Choosing moments to bound the energy of a C₁₂H₁₀ hydrocarbon with one square and one hexagon in the Hubbard model

The molecule is C₁₂H₁₀, with the SMILES C=CC1=CC2=C1C(=C)C=CC2=C. Its 12 carbons, numbered in that order, have one π orbital each, and the 13 bonds are 1–2–…–8, 9–10–11–12, 3–6, 5–11 and 7–9. The Hamiltonian is H = −t Σ hᵢⱼ + U Σ nᵢ↑nᵢ↓, where hᵢⱼ = Σσ (c†ᵢσ cⱼσ + h.c.) hops along a bond. Here t = 1 and U = 1, so energies are in units of t.

E₀ is the lowest energy of this finite lattice model with 12 π electrons. Which of 11 families of constraints raise a lower bound on it most cheaply?

Bounds are rounded outwards (lower ones down, upper ones up). Unless stated otherwise, gaps and percentages come from the printed numbers.

The Hückel levels are ±2.501, ±1.732, ±1.525, ±1.089, ±0.481 and 0 (twice), so 12 free electrons leave an open shell, with two in the two orbitals at 0, at a total of −14.66. With the interaction, the best determinant found, which breaks spin symmetry with |n↑ − n↓| up to 0.47, gives E₀ ≤ −11.85336, and a Lanczos vector of spin 0 over 853,776 determinants gives E₀ ≤ −12.06387. Their difference, 0.21051, serves as the correlation energy.

A ground state makes the matrix ⟨A†B⟩ positive semidefinite for A, B in any list of operators, and has ⟨A†(Σnᵢ − 12)⟩ = 0, so the least ⟨H⟩ under these conditions is a lower bound. The first list has 1, cᵢσ, nᵢ, nᵢ↑nᵢ↓, cᵢ↑cᵢ↓, the spins Sᵢ and their adjoints. Averaging over spin rotations and particle–hole conjugation leaves 312 unknown moments, and the bound is −14.65804, which up to rounding is no better than dropping the interaction. No state has the optimal moments found. They make atom 11 empty, single and double with probabilities p₀ = 0.000, p₁ = 1.000 and p₂ = 0.000, for which Cauchy–Schwarz limits √(⟨h₅,₁₁⟩² + ⟨h₁₀,₁₁⟩² + ⟨h₁₁,₁₂⟩²) to √(8p₁)(√p₀ + √p₂) = 0.00, yet they have √(0.954² + 0.871² + 1.470²) = 1.96.

At atom 3 the equations of motion are
  [c₃↑, H] = −c₂↑ − c₄↑ − c₆↑ + n₃↓c₃↑,
  [n₃↓c₃↑, H] = n₃↓c₃↑ − (n₃↓c₂↑ − S⁻₃c₂↓ + c†₂↓c₃↑c₃↓) − (n₃↓c₄↑ − S⁻₃c₄↓ + c†₄↓c₃↑c₃↓) − (n₃↓c₆↑ − S⁻₃c₆↓ + c†₆↓c₃↑c₃↓).
They suggest some of these 11 candidates, each taken together with adjoints, spin-rotated images and i ↔ j:
- Hubbard operators: nᵢ↓cᵢ↑ on the 12 atoms
- spin-flip hops: c†ᵢ↑cⱼ↓ on the 13 bonds
- singlet pairs: cᵢ↑cⱼ↓ − cᵢ↓cⱼ↑ on the 13 bonds
- spin-dressed electrons: Sᶻᵢcⱼ↑ + S⁻ᵢcⱼ↓ on the 13 bonds
- charge-dressed electrons: nᵢcⱼ↑ on the 13 bonds
- pair-dressed holes: c†ⱼ↓cᵢ↑cᵢ↓ on the 13 bonds
- exchange operators: Sᵢ·Sⱼ on the 13 bonds
- spin-dressed Hubbard operators: Sᶻᵢ(nⱼ↓ − ½)cⱼ↑ + S⁻ᵢ(nⱼ↑ − ½)cⱼ↓ on the 13 bonds
- distant spin dressings: Sᶻᵢcₖ↑ + S⁻ᵢcₖ↓ on the 17 pairs i, k two bonds apart
- distant hops: c†ᵢσ cₖσ′ on the 17 pairs i, k two bonds apart
- three-site density matrices: ρ ⪰ 0 on the 19 connected triples

Each round tries every candidate left. The table gives the share of the remaining gap that it closes, and in brackets the moments that it adds. Of those that close at least 2% and a third of the round's largest share, the best per added moment is kept. A row ends when its family is kept, and too large means over 3500 moments. Nothing tried in round 6 reaches 2%, so we stop there. Figures for sets whose bounds aren't printed use unrounded values.

candidate | round 1 | round 2 | round 3 | round 4 | round 5 | round 6
Hubbard operators | 86% (96)
spin-flip hops | 5% (156) | 0% (156) | 0.1% (156) | 0.1% (156) | <0.1% (156) | 0.4% (118)
singlet pairs | 37% (78) | 0% (78) | 0% (78) | 0% (78) | 0% (78) | <0.1% (59)
spin-dressed electrons | 0% (280) | 55% (397)
charge-dressed electrons | 53% (280) | 10% (397) | 11% (633) | 6% (913) | too large | too large
pair-dressed holes | 45% (248) | 8% (378) | 7% (652) | 3% (932) | too large | too large
exchange operators | 0% (208) | 0% (208) | 0% (208) | 0% (208) | 0% (151) | 0% (151)
spin-dressed Hubbard operators | 0% (318) | 12% (397) | 10% (614) | 12% (932)
distant spin dressings | 0% (421) | 49% (591) | 34% (957)
distant hops | 0% (829) | 0% (795) | 1% (733) | <0.1% (664) | 0% (664) | too large
three-site density matrices | 58% (693) | 9% (646) | 14% (551) | 5% (513) | 7% (399)

round | added | moments | largest block | seconds for the kept set | E₀ ≥ | gap/correlation energy
1 | Hubbard operators | 408 | 24 | 0.1 | −12.43833 | 178%
2 | spin-dressed electrons | 805 | 50 | 0.6 | −12.23061 | 79%
3 | distant spin dressings | 1762 | 84 | 3.5 | −12.17403 | 52%
4 | spin-dressed Hubbard operators | 2694 | 110 | 7.3 | −12.16094 | 46%
5 | three-site density matrices | 3093 | 110 | 16 | −12.15369 | 43%

The spin-dressed electrons work together with the Hubbard operators: they raise the bound by under 0.001 in round 1, but by 0.20772 in round 2. Once the Hubbard operators are in, the gain from three-site density matrices falls from 1.510 to 0.035. Leaving one family out of the final set multiplies its gap by 3.0 (Hubbard operators), 1.50 (spin-dressed electrons), 1.36 (distant spin dressings), 1.17 (spin-dressed Hubbard operators) and 1.08 (three-site density matrices).

Here are some uncertified moments of the optima found, beside the trial state's. Spin correlations are left out where the energy needn't fix them yet.

moment | round 1 | round 2 | round 5 | trial state
⟨n₁↑n₁↓⟩ | 0.141 | 0.165 | 0.172 | 0.179
⟨n₂↑n₂↓⟩ | 0.200 | 0.205 | 0.209 | 0.211
⟨n₃↑n₃↓⟩ | 0.158 | 0.185 | 0.191 | 0.199
⟨n₄↑n₄↓⟩ | 0.129 | 0.155 | 0.157 | 0.171
⟨n₅↑n₅↓⟩ | 0.160 | 0.184 | 0.190 | 0.201
⟨n₆↑n₆↓⟩ | 0.143 | 0.173 | 0.186 | 0.191
⟨n₇↑n₇↓⟩ | 0.207 | 0.215 | 0.220 | 0.221
⟨h₁₂⟩ | 1.596 | 1.593 | 1.603 | 1.609
⟨h₂₃⟩ | 1.044 | 1.047 | 1.035 | 1.028
⟨h₃₄⟩ | 1.032 | 1.020 | 1.021 | 1.044
⟨h₃₆⟩ | 0.759 | 0.777 | 0.779 | 0.745
⟨h₄₅⟩ | 0.979 | 0.977 | 0.938 | 0.949
⟨h₅₆⟩ | 0.898 | 0.882 | 0.922 | 0.910
⟨h₅,₁₁⟩ | 0.944 | 0.966 | 0.961 | 0.953
⟨S₁·S₂⟩ | – | −0.323 | −0.322 | −0.322
⟨S₂·S₃⟩ | – | −0.148 | −0.137 | −0.130
⟨S₃·S₄⟩ | – | −0.244 | −0.216 | −0.214
⟨S₃·S₆⟩ | – | −0.187 | −0.148 | −0.141
⟨S₄·S₅⟩ | – | −0.234 | −0.194 | −0.189
⟨S₅·S₆⟩ | – | −0.206 | −0.172 | −0.171

With the multipliers checked in interval arithmetic, the families kept give −12.15369 ≤ E₀ ≤ −12.06387. For other values of U, here is the bracket with the first list and Hubbard operators, and the share of it that one more family closes.

U | 2 | 4 | 8 | 16
E₀ ≤ | −9.958 | −6.989 | −4.093 | −2.159
E₀ ≥ | −10.703 | −8.212 | −5.396 | −3.064
spin-flip hops | 0% | 0% | 0% | 0%
singlet pairs | 0% | 0% | 0% | 0%
spin-dressed electrons | 57% | 57% | 57% | 60%
charge-dressed electrons | 13% | 16% | 18% | 17%
pair-dressed holes | 7% | 6% | 4% | 2%
exchange operators | 0% | 0% | 0% | 0%
spin-dressed Hubbard operators | 16% | 25% | 45% | 60%
distant spin dressings | 43% | 36% | 25% | 14%
distant hops | 0% | 0% | 0% | 0%
three-site density matrices | 13% | 19% | 27% | 33%